Is there a gap in a four-state chain with the moves 01 ↔ 33, 03 ↔ 22 and 20 ↔ 32?

Each site of an infinite chain has the states |0⟩, |1⟩, |2⟩, |3⟩, and H = Σhᵢ, where hᵢ acts on 2 consecutive sites as P₁ + P₂ + P₃ + P₄, with orthogonal projectors on
P₁: 3|01⟩ − 2|33⟩
P₂: 2|03⟩ − |22⟩
P₃: |20⟩ − |32⟩
P₄: the span of |10⟩, |23⟩, |31⟩
Bound Δ, the infimum of the positive spectrum over all finite defects and domain walls between zero-energy states.

All bounds are rounded outwards (lower ones down, upper ones up). The percentage width comes from the printed bounds, as does the percentage after “at least”, which is rounded down.

Up to period 3, the repeating patterns on which no term acts are 0, 1, 12 and 112.

Upper bounds. H maps a finite defect in such patterns only to other shapes and positions of it, and any positive level among these is at least Δ. A search of hundreds of defects for low levels gave these examples:
- …111 0 111… and …111 33 111… form a closed class, which stays in place. On it 13H = [[22,−6], [−6,17]]. Here the lowest level is 1.
- …000 3 111… and …000 22 111… form a closed class, which stays in place. On it 5H = [[9,−2], [−2,1]]. Here the lowest level is (5 − 2√5)/5 ≤ 0.1056.
- …111 202 111…, …111 322 111… and …111 303 111… form a closed class, which stays in place. On it 10H = [[5,−5,0], [−5,7,−4], [0,−4,18]]. Here the lowest level is (10 − 3√10)/10 ≤ 0.0513168.

On 3 sites, h₁+h₂ splits the strings on which it acts into connected classes. Those with the lowest nonzero levels are:
001 033 223: [[45,−30,0], [−30,72,−26], [0,−26,78]]/65, characteristic polynomial (x − 1)(65x² − 130x + 36), eigenvalues (65 − √1885)/65, 1, (65 + √1885)/65
010 330 (and 1 more with this spectrum): [[22,−6], [−6,4]]/13, characteristic polynomial 13x² − 26x + 4, eigenvalues (13 − 3√13)/13, (13 + 3√13)/13
020 032 203 222 323: [[5,−5,0,0,0], [−5,13,0,−4,0], [0,0,13,−4,−5], [0,−4,−4,4,0], [0,0,−5,0,15]]/10, characteristic polynomial (x − 1)(50x⁴ − 200x³ + 233x² − 66x + 2), eigenvalues 0.0343, 0.362, 1, 1.64, …
030 220 232: [[8,−4,0], [−4,7,−5], [0,−5,15]]/10, characteristic polynomial (x − 1)(5x² − 10x + 2), eigenvalues (5 − √15)/5, 1, (5 + √15)/5
031 221 (and 1 more with this spectrum): [[9,−2], [−2,1]]/5, characteristic polynomial 5x² − 10x + 1, eigenvalues (5 − 2√5)/5, (5 + 2√5)/5
201 233 321: [[31,−12,−13], [−12,34,0], [−13,0,13]]/26, characteristic polynomial (x − 1)(26x² − 52x + 9), eigenvalues (26 − √442)/26, 1, (26 + √442)/26

Lower bounds. Let εₘ be the least nonzero level of m consecutive terms with open ends. Terms more than 1 apart commute, so their products are ≥ 0, and ‖h‖ ≤ 1. Squaring the block and adding its translates, as Knabe did, then gives Δ ≥ (mεₘ − 1)/(m − 1), which no length below makes positive. More flexibly, a semidefinite program makes Σᵢⱼhᵢhⱼ/(m − |i − j|) − γΣhᵢ/m + Y⊗1 − 1⊗Y ≥ 0 on the block, where Y acts on the excited states of m − 1 terms, within each class of strings that they connect. Over all translates Y cancels and only distant products are missing, so H² ≥ γH and Δ ≥ γ.
m | largest matrix | εₘ ≥ | in the class of | unknowns in Y | γ | seconds
2 | 5 | 0.0343 | 020 | 6 | fails (≈ −0.76) | 0.03
3 | 12 | 0.0156 | 0103 | 75 | fails (≈ −0.22) | 0.07
4 | 31 | 0.0100 | 01202 | 584 | 0.0314 | 1
5 | 82 | 0.0188 | 010103 | 4233 | 0.0513166 | 14

What mattered at m = 4. Each version of that inequality is limited by a worst block state (uncertified), whose products at distance 0, 1, … add up to about the best γ, in units of its energy. With Y = 0 it has ≈0, 35, 50, 15% of its energy on successive terms (averaged over degenerate states), whereas Y forces equal shares.
version | % of its energy in the leading parts of h | products by distance | γ
Y = 0 | P₁: 46, P₄: 35, P₃: 19 | 1.000, −1.268, ≈0, ≈0 | none
no products beyond distance 1 | P₄: 50, P₁: 50 | 1.000, −1.310 | none
full | P₃: 66, P₄: 12, P₂: 12, P₁: 10 | 1.0000, −1.0501, 0.0683, 0.0133 | 0.0314

So 0.0513166 ≤ Δ ≤ 0.0513168, a width of under 0.001% of the upper bound. The level ε₅ ≤ 0.0189, with 8, 28, 34, 23, 7% of its energy on successive terms, lies at least 63% below Δ: the ends put it inside the bulk gap.